The order of the levels of a Green–Sellin–Zachor potential

In the continuum in three dimensions, H = −½∇² + V(r) in atomic units, with V(r) = −(1 + 30/(1 + 1.5(e^(2r) − 1)))/r. A level's label starts with its number of radial nodes plus ℓ + 1. In what order do the lowest levels come, and how short a proof does each step have?

Bounds are rounded outwards (lower ones down, upper ones up), and each staircase's heights away from the curve that it bounds, sometimes with an extra margin. Gaps between levels come from the printed numbers.

At a fixed energy ε, w = √r times the radial function obeys w″ = Qw in the variable ln r, with Q = (ℓ + ½)² + 2r²(V − ε). By Sturm's theorem its zeros count the sector's levels below ε, and raising Q can only remove zeros. So a staircase above Q can prove that one level is below ε, and a staircase below Q that the next is above. The table lists consecutive levels from a validated integration, with the running number of states, not counting spin. It then gives the gap to the next level, between the middles of their intervals and relative to the lower one's binding energy, a separating ε, and the fewest steps found for the two staircases, with at most 60 each and round radii.

level | E between | states | gap | ε | steps
1s | −398.4 and −398.3 | 1 | 86% | −158 | 5 + 4
2s | −55.65 and −55.64 | 2 | 5.7% | – | none found
2p | −52.48 and −52.47 | 5 | 85% | −30 | 7 + 6
3s | −7.897 and −7.896 | 6 | 19% | – | none found
3p | −6.373 and −6.372 | 9 | 49% | −4.2 | 20 + 16
3d | −3.272 and −3.271 | 14 | 85% | −2 | 14 + 12
4s | −0.4879 and −0.4878 | 15 | 58% | −0.3 | 36 + 36
4p | −0.2049 and −0.2048 | 18 | 47% | −0.14 | 25 + 27
5s | −0.1086 and −0.1085 | 19 | – | – | –

Three of these pairs of staircases are written out below. On a step of height ±k², let a be k times its length in ln r. Then y = w′/w becomes k(y + k tanh a)/(k + y tanh a) for +k², and k(y − k tan a)/(k + y tan a) for −k². A finite first step starts w at y = k, and the last step adds a zero if it's entered with y < −k. A wall is an infinitely high step, which starts w at zero or ends the count. Each row gives the radius where a step ends, its height (proved in interval arithmetic), a, the new y and the zeros so far. The proof itself uses unrounded a and y.

For 2p < −30, Q = 2.25 − 2r + 60r² − 120r/(3e^(2r) − 1), and a staircase above Q must give at least one zero:
r | height | a | y | zeros
0.044 | 2.26 | – | 1.503 | 0
0.076 | −0.04 | 0.1093 | 0.8117 | 0
0.115 | −1.21 | 0.4556 | 0.2003 | 0
0.245 | −2.15 | 1.109 | −2.154 | 0
0.33 | −0.11 | 0.09878 | −6.140 | 0
0.57 | 12.45 | 1.928 | 4.127 | 1
∞ | wall | – | – | 1

For 3s > −30, Q = 0.25 − 2r + 60r² − 120r/(3e^(2r) − 1), and a staircase below Q must give at most two zeros:
r | height | a | y | zeros
0.0026 | 0.09 | – | 0.3000 | 0
0.0074 | −0.2 | 0.4678 | 0.05533 | 0
0.015 | −0.63 | 0.5608 | −0.4246 | 0
0.03 | −1.41 | 0.8231 | −2.775 | 0
0.43 | −4.72 | 5.785 | −0.9392 | 2
∞ | 2.01 | – | k ≈ 1.418 | 2

For 3p < −4.2, Q = 2.25 − 2r + 8.4r² − 120r/(3e^(2r) − 1), and a staircase above Q must give at least two zeros:
r | height | a | y | zeros
0.023 | 2.26 | – | 1.503 | 0
0.039 | 0.92 | 0.5065 | 1.127 | 0
0.052 | 0.1 | 0.09097 | 0.8731 | 0
0.064 | −0.51 | 0.1483 | 0.6480 | 0
0.076 | −1.03 | 0.1744 | 0.4218 | 0
0.09 | −1.51 | 0.2078 | 0.1517 | 0
0.105 | −2.02 | 0.2191 | −0.1609 | 0
0.125 | −2.53 | 0.2773 | −0.6319 | 0
0.15 | −3.12 | 0.3220 | −1.387 | 0
0.27 | −3.76 | 1.140 | 10.09 | 1
0.44 | −5.47 | 1.142 | 0.4764 | 1
0.51 | −4.94 | 0.3281 | −0.2612 | 1
0.58 | −4.2 | 0.2636 | −0.8433 | 1
0.65 | −3.29 | 0.2067 | −1.356 | 1
0.73 | −2.08 | 0.1674 | −1.902 | 1
0.83 | −0.36 | 0.07703 | −2.579 | 1
0.97 | 2.36 | 0.2395 | −3.662 | 1
1.2 | 7.46 | 0.5812 | −7.487 | 1
1.9 | 27.07 | 2.391 | 5.711 | 2
∞ | wall | – | – | 2

For 3d > −4.2, Q = 6.25 − 2r + 8.4r² − 120r/(3e^(2r) − 1), and a staircase below Q must give no zeros:
r | height | a | y | zeros
0.08 | 2.33 | – | 1.526 | 0
0.11 | 1.31 | 0.3645 | 1.314 | 0
0.135 | 0.6 | 0.1586 | 1.133 | 0
0.16 | 0.01 | 0.01699 | 0.9519 | 0
0.185 | −0.48 | 0.1006 | 0.7746 | 0
0.21 | −0.87 | 0.1182 | 0.6042 | 0
0.235 | −1.18 | 0.1222 | 0.4407 | 0
0.27 | −1.49 | 0.1695 | 0.2183 | 0
0.46 | −1.76 | 0.7068 | −0.8020 | 0
0.53 | −1.35 | 0.1646 | −1.124 | 0
0.61 | −0.76 | 0.1226 | −1.464 | 0
0.7 | 0.16 | 0.05505 | −1.805 | 0
0.82 | 1.44 | 0.1899 | −2.200 | 0
1 | 3.45 | 0.3686 | −2.655 | 0
1.8 | 6.98 | 1.553 | −2.938 | 0
∞ | 27.88 | – | k ≈ 5.280 | 0

For 3d < −2, Q = 6.25 − 2r + 4r² − 120r/(3e^(2r) − 1), and a staircase above Q must give at least one zero:
r | height | a | y | zeros
0.078 | 6.26 | – | 2.502 | 0
0.12 | 2.39 | 0.6660 | 1.752 | 0
0.155 | 0.96 | 0.2508 | 1.384 | 0
0.19 | 0.02 | 0.02879 | 1.083 | 0
0.225 | −0.71 | 0.1425 | 0.8125 | 0
0.265 | −1.28 | 0.1851 | 0.5294 | 0
0.32 | −1.76 | 0.2502 | 0.1728 | 0
0.49 | −2.16 | 0.6262 | −0.8205 | 0
0.59 | −1.61 | 0.2356 | −1.332 | 0
0.7 | −0.71 | 0.1441 | −1.887 | 0
0.86 | 0.94 | 0.1996 | −2.750 | 0
1.15 | 4.47 | 0.6144 | −5.528 | 0
2.1 | 18.43 | 2.585 | 4.699 | 1
∞ | wall | – | – | 1

For 4s > −2, Q = 0.25 − 2r + 4r² − 120r/(3e^(2r) − 1), and a staircase below Q must give at most three zeros:
r | height | a | y | zeros
0.00275 | 0.08 | – | 0.2828 | 0
0.0067 | −0.16 | 0.3562 | 0.1061 | 0
0.012 | −0.47 | 0.3995 | −0.1721 | 0
0.0205 | −0.95 | 0.5220 | −0.8156 | 0
0.034 | −1.66 | 0.6519 | −3.480 | 0
0.095 | −4.25 | 2.118 | −0.02608 | 1
0.14 | −5.61 | 0.9184 | −3.172 | 1
0.84 | −8.37 | 5.184 | 0.7946 | 3
1.1 | −5.29 | 0.6202 | −0.6803 | 3
1.5 | −2.18 | 0.4579 | −1.822 | 3
2.85 | 3.21 | 1.150 | −2.115 | 3
∞ | 26.65 | – | k ≈ 5.162 | 3